Anticommuting sets for a multi-spin Ising model in a transverse field on an infinite decorated chain of four sites per cell

Each site has a spin ½ with Pauli matrices X, Y, Z, and a string is a product of these. H is the sum of h over all shifts of the site numbers by multiples of 4. Enclose the ground-state energy per cell, e₀, for
  (a) h = Z₁Z₃Z₄ + Z₄Z₅Z₈ + Z₁Z₂Z₃ + Z₁Z₄Z₈ + Z₁Z₂Z₄ + Z₄Z₈Z₁₂ − 5X₁ − 3X₂ − 3X₃ − 4X₄
  (b) h = −2Z₁Z₃Z₄ − Z₄Z₅Z₈ − Z₁Z₂Z₃ − 2Z₁Z₄Z₈ − 3Z₁Z₂Z₄ − Z₄Z₈Z₁₂ − X₁ − 2X₂ − 3X₃ − X₄
  (c) h = −4Z₁Z₃Z₄ − 4Z₄Z₅Z₈ − 4Z₁Z₂Z₃ − 4Z₁Z₄Z₈ − 4Z₁Z₂Z₄ − 4Z₄Z₈Z₁₂ − 5X₁ − 5X₂ − 5X₃ − 5X₄

Bounds are rounded outwards (lower ones down, upper ones up). Percentages come from the rounded numbers as printed.

(a) Giving each term its own lowest eigenvalue, e₀ ≥ −21. After averaging the state over shifts, a string and its shifts have the same mean. These terms anticommute:
  Z₁Z₃Z₄ with X₁, X₃, X₄
  Z₄Z₅Z₈ with X₄, X₅, X₈
  Z₁Z₂Z₃ with X₁, X₂, X₃
  Z₁Z₄Z₈ with X₁, X₄, X₈
  Z₁Z₂Z₄ with X₁, X₂, X₄
  Z₄Z₈Z₁₂ with X₄, X₈, X₁₂
A sum Σ aP of mutually anticommuting strings squares to Σ a², so it is at least −√(Σ a²). Splitting the terms into such groups,
  −5X₁ + Z₁Z₂Z₃ ≥ −√(25 + 1) = −√26
  −3X₂ + Z₁Z₂Z₄ ≥ −√(9 + 1) = −√10
  −3X₃ + Z₁Z₃Z₄ ≥ −√(9 + 1) = −√10
  −4X₄ + Z₁Z₄Z₈ ≥ −√(16 + 1) = −√17
  Z₄Z₅Z₈ + Z₄Z₈Z₁₂ ≥ −2 (term by term)
and e₀ ≥ −2 − 2√10 − √17 − √26 ≥ −17.5467.

Putting a = ⟨P⟩ gives Σ⟨P⟩² ≤ 1 on any such set. These inequalities can be added with weights, even where the sets overlap. The weighted sets
  3 × {Z₁Z₂Z₃, X₁}
  1 × {Z₁Z₂Z₃, X₂}
  1 × {Z₁Z₂Z₃, X₃}
  5 × {Z₁Z₂Z₄, X₂}
  5 × {Z₁Z₃Z₄, X₃}
  5 × {Z₁Z₄Z₈, X₁}
  3 × {Z₄Z₅Z₈, X₄}
  2 × {Z₄Z₅Z₈, X₅}
  5 × {Z₄Z₈Z₁₂, X₄}
add up to 5⟨Z₁Z₃Z₄⟩² + 5⟨Z₄Z₅Z₈⟩² + 5⟨Z₁Z₂Z₃⟩² + 5⟨Z₁Z₄Z₈⟩² + 5⟨Z₁Z₂Z₄⟩² + 5⟨Z₄Z₈Z₁₂⟩² + 10⟨X₁⟩² + 6⟨X₂⟩² + 6⟨X₃⟩² + 8⟨X₄⟩² ≤ 30. By Cauchy–Schwarz, with each squared coupling divided by its coefficient in that sum,
  ⟨h⟩² ≤ 30·(1/5 + 1/5 + 1/5 + 1/5 + 1/5 + 1/5 + 25/10 + 9/6 + 9/6 + 16/8) = 261,
so e₀ ≥ −3√29 ≥ −16.1555.

For an upper bound, take the state with X₁ = X₂ = X₃ = X₄ = 1, repeated every four sites. Only products of the fixed strings have nonzero means, so ⟨Z₁Z₃Z₄⟩ = ⟨Z₄Z₅Z₈⟩ = ⟨Z₁Z₂Z₃⟩ = ⟨Z₁Z₄Z₈⟩ = ⟨Z₁Z₂Z₄⟩ = ⟨Z₄Z₈Z₁₂⟩ = 0. This gives ⟨h⟩ = −5 − 3 − 3 − 4 = −15.

Hence −16.1555 ≤ e₀ ≤ −15, a gap of 7.7% of the trial energy's depth below the spectrum's mean (at 0). A ring of 12 sites gives −15.338 (uncertified).

(b) Term by term, e₀ ≥ −17. Grouping the terms,
  −X₁ − Z₁Z₂Z₃ ≥ −√(1 + 1) = −√2
  −2X₂ − 3Z₁Z₂Z₄ ≥ −√(4 + 9) = −√13
  −3X₃ − 2Z₁Z₃Z₄ ≥ −√(9 + 4) = −√13
  −X₄ − 2Z₁Z₄Z₈ ≥ −√(1 + 4) = −√5
  −Z₄Z₅Z₈ − Z₄Z₈Z₁₂ ≥ −2 (term by term)
and e₀ ≥ −2 − √2 − √5 − 2√13 ≥ −12.8614.

The weighted sets
  3 × {Z₁Z₂Z₃, X₃}
  7 × {Z₁Z₂Z₄, X₂}
  5 × {Z₁Z₃Z₄, X₃}
  4 × {Z₁Z₄Z₈, X₁}
  2 × {Z₄Z₅Z₈, X₄}
  2 × {Z₄Z₈Z₁₂, X₄}
add up to 5⟨Z₁Z₃Z₄⟩² + 2⟨Z₄Z₅Z₈⟩² + 3⟨Z₁Z₂Z₃⟩² + 4⟨Z₁Z₄Z₈⟩² + 7⟨Z₁Z₂Z₄⟩² + 2⟨Z₄Z₈Z₁₂⟩² + 4⟨X₁⟩² + 7⟨X₂⟩² + 8⟨X₃⟩² + 4⟨X₄⟩² ≤ 23. By Cauchy–Schwarz,
  ⟨h⟩² ≤ 23·(4/5 + 1/2 + 1/3 + 4/4 + 9/7 + 1/2 + 1/4 + 4/7 + 9/8 + 1/4) = 127811/840,
so e₀ ≥ −12.3352.

For an upper bound, take these blocks side by side (unnormalized, with Z = 1 on ↑), repeated every four sites:
  4|↑↑⟩ + |↑↓⟩ on sites 1 and 2, with ⟨X₁⟩ = 0, ⟨Z₁⟩ = 1, ⟨X₂⟩ = 8/17, ⟨Z₁Z₂⟩ = 15/17
  5|↑↑⟩ + 2|↓↑⟩ on sites 3 and 4, with ⟨X₃⟩ = 20/29, ⟨Z₃⟩ = ⟨Z₃Z₄⟩ = 21/29, ⟨X₄⟩ = 0, ⟨Z₄⟩ = 1
A term's mean is the product of its parts' means in the blocks. This gives ⟨h⟩ = −2·(21/29) − 1 − (15/17)·(21/29) − 2 − 3·(15/17) − 1 − 2·(8/17) − 3·(20/29) = −5790/493 ≤ −11.7444.

Hence −12.3352 ≤ e₀ ≤ −11.7444, a gap of 5.0% of the trial energy's depth below the spectrum's mean (at 0). A ring of 12 sites gives −11.875.

(c) Term by term, e₀ ≥ −44. Grouping the terms,
  −5X₁ − 4Z₁Z₂Z₃ ≥ −√(25 + 16) = −√41
  −5X₂ − 4Z₁Z₂Z₄ ≥ −√(25 + 16) = −√41
  −5X₃ − 4Z₁Z₃Z₄ ≥ −√(25 + 16) = −√41
  −5X₄ − 4Z₁Z₄Z₈ ≥ −√(25 + 16) = −√41
  −4Z₄Z₅Z₈ − 4Z₄Z₈Z₁₂ ≥ −8 (term by term)
and e₀ ≥ −8 − 4√41 ≥ −33.6125.

The weighted sets
  1 × {Z₁Z₂Z₃, X₂}
  1 × {Z₁Z₂Z₃, X₃}
  2 × {Z₁Z₂Z₄, X₂}
  2 × {Z₁Z₃Z₄, X₃}
  2 × {Z₁Z₄Z₈, X₁}
  1 × {Z₄Z₅Z₈, X₄}
  1 × {Z₄Z₅Z₈, X₅}
  2 × {Z₄Z₈Z₁₂, X₄}
add up to 2⟨Z₁Z₃Z₄⟩² + 2⟨Z₄Z₅Z₈⟩² + 2⟨Z₁Z₂Z₃⟩² + 2⟨Z₁Z₄Z₈⟩² + 2⟨Z₁Z₂Z₄⟩² + 2⟨Z₄Z₈Z₁₂⟩² + 3⟨X₁⟩² + 3⟨X₂⟩² + 3⟨X₃⟩² + 3⟨X₄⟩² ≤ 12. By Cauchy–Schwarz,
  ⟨h⟩² ≤ 12·(16/2 + 16/2 + 16/2 + 16/2 + 16/2 + 16/2 + 25/3 + 25/3 + 25/3 + 25/3) = 976,
so e₀ ≥ −4√61 ≥ −31.2410.

For an upper bound, take these blocks side by side, repeated every four sites:
  7|↑↑⟩ + |↑↓⟩ + |↓↑⟩ on sites 1 and 4, with ⟨X₁⟩ = ⟨X₄⟩ = 14/51, ⟨Z₁⟩ = ⟨Z₄⟩ = 49/51, ⟨Z₁Z₄⟩ = 47/51
  6|↑↑⟩ + 2|↑↓⟩ + 2|↓↑⟩ + |↓↓⟩ on sites 2 and 3, with ⟨X₂⟩ = ⟨X₃⟩ = 28/45, ⟨Z₂⟩ = ⟨Z₃⟩ = 7/9, ⟨Z₂Z₃⟩ = 29/45
This gives ⟨h⟩ = −4·(47/51)·(7/9) − 4·(49/51)·(47/51) − 4·(49/51)·(29/45) − 4·(47/51)·(49/51) − 4·(47/51)·(7/9) − 4·(49/51)·(49/51)·(49/51) − 5·(14/51) − 5·(28/45) − 5·(28/45) − 5·(14/51) ≤ −27.8092.

Hence −31.2410 ≤ e₀ ≤ −27.8092, a gap of 12% of the trial energy's depth below the spectrum's mean (at 0). A ring of 12 sites gives −28.277.